One electron on the bare nuclei of C₂H₅ClSi (SMILES [SiH3]/C=C\Cl)

The 9 nuclei of C₂H₅ClSi are fixed by this idealized Z-matrix, in bohr and degrees:
Si1
C2 Si1 3.45
C3 C2 2.5 Si1 129
Cl4 C3 3.25 C2 126 Si1 0
H5 Si1 2.8 C2 111 C3 −60
H6 Si1 2.8 C2 111 C3 60
H7 Si1 2.8 C2 109 C3 180
H8 C2 2.05 Si1 112 H5 120
H9 C3 2.05 C2 123 Si1 180
One nonrelativistic electron in ℝ³ has H = −½Δ − Σ Zᵢ/rᵢ in atomic units. We enclose the deepest levels of this ion, C₂H₅ClSi⁴⁷⁺.

Bounds are rounded outwards (lower ones down, upper ones up). Percentages come from the printed numbers.

Near a nucleus Z, the other 8 attract by Φ + U₁ + U₂ + …, where the multipole Uₗ has the angular mean square (Mₗrˡ)²/(2l+1), so M₁ is the field. Its 1s level should be near e = −Z²/2 − Φ. Distances are shown rounded, but all sums use them unrounded.
Si1: Φ = 6/3.45 + 6/5.39 + 17/6.58 + 3×1/2.8 + 1/4.63 + 1/7.27 ≈ 6.861, so e ≈ −104.861. The fields, 0.50 from C2, 0.39 from Cl4, 0.21 from C3, 0.13 from H5 and 4 more, combine to M₁ = 0.946; M₂ = 0.168 and M₃ = 0.073.
Cl4: Φ = 14/6.58 + 6/5.13 + 6/3.25 + 2×1/6.80 + 1/9.26 + 1/6.98 + 1/4.42 ≈ 5.913, so e ≈ −150.413. The fields, 0.57 from C3, 0.32 from Si1, 0.23 from C2, 0.051 from H9 and 4 more, combine to M₁ = 1.12; M₂ = 0.231 and M₃ = 0.058.

Cutting space into disjoint balls and their exterior, with Neumann conditions, lowers every level. For a nucleus alone in a ball of radius d, the slopes of hydrogen's regular s and p solutions at Zd give floors, in units of Z²: Cl (d = 0.9) has its first two levels above −0.501×289 and −0.126×289; Si (d = 1) has its first two levels above −0.501×196 and −0.127×196; C (d = 0.7) has no level under −0.522×36; H (d = 0.6) has no level under −2.557. In Cl4's ball the others attract by at most Σ Z/(distance − 0.9) ≈ 14/5.68 + 6/4.23 + 6/2.35 + 2×1/5.90 + 1/8.36 + 1/6.08 + 1/3.52, which rounds up to 7.4. The exterior's potential is harmonic, so it is lowest on some ball's surface. For each ball, here are that attraction, the floors under its first two levels, and the floor under the potential on its surface.
ball | others | first | second | surface
Si1 | 9.0 | −107.2 | −33.9 | −23.0
C2 | 14.0 | −32.8 | – | −22.6
C3 | 14.6 | −33.4 | – | −23.2
Cl4 | 7.4 | −152.2 | −43.9 | −26.3
H9 (the worst H) | 13.1 | −15.7 | – | −14.8
So at most 2 levels lie under ρ = −43.9, set by Cl4's second level, and the ground energy is at least −152.2, against −1152 for the united atom. The balls tried give no ρ a full hartree above the 1s levels of C, so those aren't enclosed.

With that count, Temple's lower bound lies about σ²/(−43.9 − e) under the energy of a trial function with variance σ². A plain 1s has σ² ≈ M₁²/Z² + 9M₂²/2Z⁴ + 45M₃²/Z⁶. The factor 1 + Σ Uₗ(1/(lZ²) + r/((l+1)Z)), over l ≤ L, cancels those multipoles and gains about 9M₁²/4Z⁴ + 15M₂²/2Z⁶ + 525M₃²/8Z⁸.
Si1: σ² ≈ 0.946²/196 + 0.168²/8537 + 0.073²/167323 ≈ 0.0046, and with every remainder bounded it is at most 0.0046, costing 0.0046/61.0 = 7.5×10⁻⁵. Polarizing gains 5.2×10⁻⁵ + 2.8×10⁻⁸ + 2.4×10⁻¹⁰, and leaves σ² ≤ 3.7×10⁻⁶, 5.4×10⁻⁸, 2.0×10⁻⁸ for L = 1, 2, 3.
Cl4: σ² ≈ 1.12²/289 + 0.231²/18560 + 0.058²/536390 ≈ 0.0043, and with every remainder bounded it is at most 0.0044, costing 0.0044/107 = 4.1×10⁻⁵. Polarizing gains 3.4×10⁻⁵ + 1.7×10⁻⁸ + 3.2×10⁻¹¹, and leaves σ² ≤ 3.1×10⁻⁶, 1.6×10⁻⁸, 8.3×10⁻⁹ for L = 1, 2, 3.

Lehmann's method treats the 2 functions together: if (H−λ)(H−ρ) is negative on the span of m of them, m levels lie between λ and ρ. Terms between sites are bounded by Cauchy–Schwarz. This and Ritz's upper bounds take 0.2 s of interval arithmetic. The table has each level's enclosure without polarization, its widths before rounding as L grows, and the best enclosure.
level | near | L=0 | widths at L=1, 2, 3 | best | width/Φ
1 | Cl4 | [−150.413351, −150.413309] | 3×10⁻⁸, 1×10⁻¹⁰, 8×10⁻¹¹ | [−150.413343168, −150.413343167] | 2×10⁻⁸%
2 | Si1 | [−104.861273, −104.861197] | 6×10⁻⁸, 8×10⁻¹⁰, 3×10⁻¹⁰ | [−104.861249759, −104.861249758] | 1×10⁻⁸%

To more digits Si1's e is in [−104.8611973, −104.8611972], so level 2 lies between 5.24×10⁻⁵ and 5.26×10⁻⁵ below it. The balls' −152.2 was 1.2% too low.